Weighted Anderson clusters for the spin-1 Heisenberg twisted AB₂ chain

Each cell n ∈ ℤ has spins aₙ, bₙ and cₙ of length 1 (ħ = 1), and

H = Σₙ [−aₙ·bₙ − cₙ·aₙ₊₁ + 1.5 (aₙ·cₙ + bₙ·aₙ₊₁)].

Bound the ground-state energy per cell, e, by sharing each coupling among its copies in a finite cluster, equally and then optimally.

Gaps and percentage ranges come from the printed, rounded bounds, and the ranges are rounded outwards (lower ends down, upper ends up).

If the translates of K add up to H, then e is at least K's lowest level. All bounds are verified and rounded outwards. On the consecutive sites a₁, b₁, c₁, a₂, b₂, c₂ (written a₁…c₂), equal shares give

K = −(1/2) (a₁·b₁ + a₂·b₂) − c₁·a₂ + (3/4) (a₁·c₁ + a₂·c₂) + (3/2) b₁·a₂.

The lowest sectors of K begin at −6.3675 for total spin 0 (15 multiplets), −6.216 for 1 (36), −5.874 for 2 (40) and −5.054 for 3 (29). So e ≥ −6.368.

The lowest multiplet has ⟨a₁·b₁⟩ = 0.87 and ⟨a₂·b₂⟩ = 0.96; ⟨a₁·c₁⟩ = −1.68 and ⟨a₂·c₂⟩ = −1.29. To first order, moving part of a positive coupling to a copy with a higher mean, or of a negative coupling to a copy with a lower mean, raises the level, though the joint optimum need not follow this for every copy. Optimizing and rounding gives

K = −a₂·b₂ − c₁·a₂ + 1.5 a₂·c₂ + 1.5 b₁·a₂.

The lowest sectors of K begin at −6.2443 for total spin 0, −6.2443 for 1, −6.2443 for 2 and −5.693 for 3. So e ≥ −6.245. These shares leave a₁ out altogether.

Matrix-product states of bond dimension χ give e ≤ −5.462 (χ = 2), −5.873 (χ = 4), −5.961 (χ = 8), −5.980 (χ = 16), −5.986 (χ = 32) and −5.988 (χ = 48). For 8 of the 14 clusters tried, picked by their results, the table has the lower bound with equal shares, that level's total spin, and the bound with optimized shares. A gap is the distance to −5.988 as a fraction of |e| ≈ 5.988.

cluster | spins | states | equal shares | total spin | gap | optimized | gap | time
a₁…a₂ | 4 | 81 | −7.078 | 0 | 18% | −7.078 | 18% | 0.02 s
a₁…b₂ | 5 | 243 | −6.885 | 1 | 15% | −6.879 | 15% | 0.04 s
b₁…c₂ | 5 | 243 | −6.245 | 1 | 4.3% | −6.245 | 4.3% | 0.01 s
c₁…a₃ | 5 | 243 | −6.885 | 1 | 15% | −6.879 | 15% | 0.04 s
a₁…c₂ | 6 | 729 | −6.368 | 0 | 6.3% | −6.245 | 4.3% | 0.07 s
a₁…a₃ | 7 | 2187 | −6.386 | 1 | 6.6% | −6.153 | 2.8% | 0.2 s
b₁…c₃ | 8 | 6561 | −6.156 | 0 | 2.8% | −6.126 | 2.3% | 0.3 s
a₁…c₃ | 9 | 19683 | −6.195 | 1 | 3.5% | −6.085 | 1.6% | 1 s

So −6.085 ≤ e ≤ −5.988. The lower bound comes from the row a₁…c₃, whose shares are listed below. The cluster a₁…b₂, which cuts c₀·a₁, b₀·a₁ on the left and a₂·c₂, b₂·a₃ on the right, leaves an optimized gap of 0.891, which is 3.5 times the 0.257 of b₁…c₂, which cuts a₁·b₁, a₁·c₁ on the left and c₂·a₃, b₂·a₃ on the right. On a₁…a₃ optimizing gains 0.233. With the rest kept equal, reweighting aₙ·bₙ and cₙ·aₙ₊₁ alone recovers 16% of the unrounded gain; aₙ·cₙ and bₙ·aₙ₊₁ alone, 98% (separate gains need not add up).

On a₁…c₃, the rounded shares below, listed from left to right, prove e ≥ −6.085. At the optimum, some state of the lowest level gives all copies of a term one mean. The means are uncertified.

term | copies' means at equal shares | new shares | common mean at the optimum | trial state
aₙ·bₙ | 0.86, 0.82, 0.90 | −0.14, −0.6, −0.26 | 0.889 | 0.864
cₙ·aₙ₊₁ | 0.83, 0.91 | −0.41, −0.59 | 0.893 | 0.864
aₙ·cₙ | −1.71, −1.27, −1.39 | 0.07, 0.87, 0.56 | −1.428 | −1.420
bₙ·aₙ₊₁ | −1.54, −1.49 | 0.79, 0.71 | −1.440 | −1.420

The classical energy is −5, so fluctuations deepen it by 19.7 to 21.7%. Linear spin-wave theory gives −5.8728, above [−6.085, −5.988].

With coupling J on aₙ·cₙ and bₙ·aₙ₊₁, the cluster a₁…c₂ has these rounded best shares. The upper bounds use χ ≤ 16.

J | equal-share bound | shares of aₙ·bₙ | aₙ·cₙ | e ≥ | e ≤
0.375 | −3.034 | 0, −1 | 0, 0.375 | −3.024 | −2.910
0.75 | −4.116 | 0, −1 | 0, 0.75 | −4.081 | −3.898
2.25 | −8.693 | 0, −1 | 0, 2.25 | −8.444 | −8.131
3 | −11.064 | 0, −1 | 0, 3 | −10.660 | −10.315